Enclosing the natural occupation numbers of 3-fluorothiophene

3-Fluorothiophene, C₄H₃FS, is the planar ring S–CH–C(F)–CH–CH, numbered 1 to 5 in that order, with F6 on C3. The ring atoms lie on a circle in the yz plane, with z pointing from its centre to S1 and numbers increasing from +z towards +y, and outside bonds are radial. It has S1–C2 = 1.72, C2–C3 = 1.38, C3–C4 = 1.42, C4–C5 = 1.38, C5–S1 = 1.72, C3–F6 = 1.34 and C–H = 1.09 Å. Ĥ is the Coulomb Hamiltonian of 8 π electrons (44 more are frozen) in 6 orbitals: π₁² π₂² π₃² π₄² of Hartree–Fock (RHF) in cc-pVDZ, and the 2 virtual π combinations closest to the STO-3G space. Its rounded integrals define a finite-basis problem, not the continuum one. Energies are in mEh, with totals counted from E(RHF) = −650.160 Eh. The Fock levels are π₁ −695 (84% on F6), π₂ −529 (33% on S1), π₃ −350 (42% on S1), π₄ −337 (35% on C2), π₅ 203 (33% on C5) and π₆ 341 (37% on C3). Percentages are uncertified weights of orbitals on atoms and, below, of vectors in excitations i → a of the RHF determinant (only the largest are listed).

ψ is the lowest of 105 ¹A′ states (in Cs), and n₁ ≥ … ≥ n₆ are the eigenvalues of its spin-summed one-electron density matrix. Given sharp floors L under its energy and β under the next level, bound them from the energies E and occupations of trial states φ: Ritz vectors in the Hartree–Fock determinant's Krylov spaces. Bounds are rounded outwards. Widths are taken from the printed bounds; other table entries, intermediate steps and diagnostics use unrounded values.

As an exception, sums of occupations come from their rounded bounds. The margin (±) from Weyl's inequality is rounded up.

The second ¹A′ level (44% π₃ → π₅), rounded down, is β = 243. A verified Cholesky factorization of Ĥ − β plus a rank-one term proves that only ψ lies below it (this step needs the whole matrix, and is not timed below). A converged Temple bound gives L ≈ −46.757. By Eckart, the angle between φ and ψ has sin²θ ≤ (E − L)/(β − L). Half of any orbital's occupation is a probability, sin²α, and no measurement separates two states by more than their angle, so α moves by at most θ. By min–max this holds for each n_k.

Krylov 2 lies 5.2229 above L, so θ ≤ arcsin √(5.2229/289.757) ≈ 0.1347. Its n₅ = 0.0482 has α = 0.1558, so ψ's lies between 2 sin²(0.1558 − θ) and 2 sin²(0.1558 + θ), in [0.0008, 0.1641]. Its n₄ = 1.9558 has α = 1.4215, so ψ's lies between 2 sin²(1.4215 − θ) and 2 sin²(1.4215 + θ), in [1.843, 2]. Weyl's inequality with the trace distance gives only n₅ = 0.0482 ± 0.269, which does not even prove it positive. The last column divides by the uncertified true n₅ = 0.0787.
φ | dimension | ms to find φ | E − L | θ ≤ | true θ (uncertified) | n₄ of φ | of ψ | n₅ of φ | of ψ | width/n₅
RHF | 1 | <0.1 | 46.8 | 0.414 | 0.25 | 2 | [1.677, 2] | 0 | [0, 0.323] | 4.1
Krylov 2 | 2 | 0.5 | 5.22 | 0.135 | 0.083 | 1.9558 | [1.843, 2] | 0.0482 | [0.0008, 0.1641] | 2.1
Krylov 4 | 4 | 0.6 | 0.231 | 0.0283 | 0.019 | 1.9286 | [1.906, 1.949] | 0.0749 | [0.054, 0.098] | 0.56
Krylov 6 | 6 | 0.7 | 0.0224 | 0.00880 | 0.0066 | 1.9248 | [1.917, 1.932] | 0.0783 | [0.071, 0.086] | 0.19
Krylov 8 | 8 | 1 | 0.00167 | 0.00241 | 0.0015 | 1.9243 | [1.9224, 1.9262] | 0.0787 | [0.0768, 0.0807] | 0.050

With Krylov 8's θ ≤ 0.00241:
occupation | φ's natural orbital | in φ | α | in ψ
n₁ | 95% π₁ | 1.9997 | 1.5586 | [1.99957, 1.99981]
n₂ | 57% π₂ | 1.9950 | 1.5209 | [1.99454, 1.99550]
n₃ | 47% π₃ | 1.9539 | 1.4184 | [1.9524, 1.9554]
n₄ | 82% π₄ | 1.9243 | 1.3750 | [1.9224, 1.9262]
n₅ | 100% π₅ | 0.0787 | 0.1997 | [0.0768, 0.0807]
n₆ | 100% π₆ | 0.0483 | 0.1560 | [0.0467, 0.0498]

The weak occupations, from n₅ on, add up to [0.1235, 0.1305], while 8 less the others gives [0.1230, 0.1311]. Between 0.02 and 1.98, a common rule for choosing active orbitals, lie n₃ to n₆, and provably no others. Lowering L by 0.1 would widen n₅ to [0.064, 0.094], by 1 to [0.039, 0.131] and by 10 to [0.0005, 0.2800].